The spin of six strongly repelling electrons on a seven-site cluster with 10 bonds

The seven sites have one orbital each, and the 10 bonds are 1–2–3–4, 5–6–7, 1–4, 1–5, 1–6, 3–5 and 3–7. The Hamiltonian is H = −t Σ hᵢⱼ + U Σ nᵢ↑nᵢ↓, where hᵢⱼ = Σσ (c†ᵢσ cⱼσ + h.c.) hops along a bond. Here t = −1, so energies are in units of |t|.

This finite Hubbard model holds six electrons, and E(S) is its lowest energy with total spin S. Which spin does the ground state have at large U, and from which U on can that be proved?

Each U that suffices for the proof is rounded up, as are bounds marked ≤, and any U up to which a trial state wins is rounded down. Ratios and percentages come from the printed numbers.

The one-electron levels are −2.57169, −1.74070, −0.25064, 0, 0.67691, 0.87433 and 3.01179. The fully polarized state fills the lowest six, for an energy of −3.0118 at any U. There is one hole, and the product of the matrix elements −t is positive around every loop, so Nagaoka's theorem puts that state among the lowest at U = ∞. Let T be the hopping, P project on states with no doubly occupied site, and Q = 1 − P. At U = ∞ only PTP is left.

S | multiplets in P | in Q | lowest of T | lowest of PTP
0 | 35 | 455 | −9.1261 | −2.6858
1 | 63 | 525 | −8.8754 | −2.8163
2 | 35 | 105 | −6.4578 | −2.9255
3 | 7 | 0 | −3.0118 | −3.0118

The septet wins at U = ∞, and since that state feels no repulsion, its energy E* ≈ −3.0118 is an upper bound at every U. For another spin, let γ be the height of PTP above E*, and κ the depth of T below E*, so that Q(H − E*)Q ≥ U − κ. With B = QTP, the Schur complement shows that this spin lies above E* once U > κ + ‖B(PTP − E*)⁻¹B†‖, and more crudely once U > κ + ‖B‖²/γ. For S = 1 the crude value is about 5.8636 + 20.85/0.1955. Keeping all of QHQ gives the exact U at which the spin passes E*. Each value is rounded up and verified (0.4 s in all), and covers every larger U.

S | κ | γ | ‖B‖² | U that suffices: crude | with the resolvent | with all of QHQ
0 | 6.1143 | 0.3260 | 23.07 | 76.9 | 48.6 | 42
1 | 5.8636 | 0.1955 | 20.85 | 113 | 52.3 | 46
2 | 3.4460 | 0.0863 | 14.20 | 168 | 47.2 | 43

So the ground state is a septet for every U ≥ 46. The crude test asks for 3.7 times that, and the resolvent for 1.14 times. The limit is set by S = 1, although S = 2 comes closer at U = ∞. Trial states show where full polarization fails. Moving the top electron to the lowest orbital with its spin reversed gains 3.4460, and costs U times the double occupancy Σ⟨nᵢ↑⟩⟨nᵢ↓⟩ = 0.777×0.172 + 2×0.731×0.141 + 0.659×0.303 + 0.746×0.171 + 0.487×0.009 + 0.868×0.063 ≈ 0.726. A Gutzwiller factor g on the doubly occupied amplitudes trades one for the other.

g | ⟨T⟩ − E* ≤ | double occupancy ≤ | beats E* for U <
1 | −3.4460 | 0.72624 | 4.74
0.7 | −3.2742 | 0.56519 | 5.79
0.5 | −2.7862 | 0.39875 | 6.98
0.3 | −1.7098 | 0.19274 | 8.87
0.2 | −0.9063 | 0.09593 | 9.44
0.1 | 0.0174 | 0.02585 | never

The best state with one reversed spin beats E* up to U = 42.9, and one with S = 1 up to 45.9. The threshold for full polarization therefore lies between 45.9 and 46. The table's best Gutzwiller state gets to 21% of the latter. Uncertified values of E(S) − E*, for the spins that depend on U, are:

U | S = 0 | S = 1 | S = 2
1 | −4.819 | −4.876 | −2.773
2 | −3.971 | −4.049 | −2.220
5 | −2.295 | −2.377 | −1.174
10 | −1.101 | −1.150 | −0.475
20 | −0.378 | −0.388 | −0.111
50 | 0.054 | 0.019 | 0.012
100 | 0.192 | 0.114 | 0.050

Other electron numbers N < 7 go the same way.

N | E* | other S | κ | γ | ‖B‖² | U with the resolvent | with all of QHQ
2 | −4.3124 (S = 1) | 0 | 0.8310 | 0.1413 | 12.57 | 28.5 | 23.4
3 | −5.3434 (S = 1/2) | 3/2 | −0.7804 | 0.7804 | 0.00 | 0 | 0
4 | −5.2222 (S = 0) | 1 | 1.9125 | 0.1303 | 14.84 | 51.1 | 46.4
4 | the same | 2 | −0.6592 | 0.6592 | 0.00 | 0 | 0
5 | −4.4845 (S = 1/2) | 3/2 | 2.6502 | 0.1325 | 14.92 | 43.2 | 38.5
5 | the same | 5/2 | −0.5984 | 0.5984 | 0.00 | 0 | 0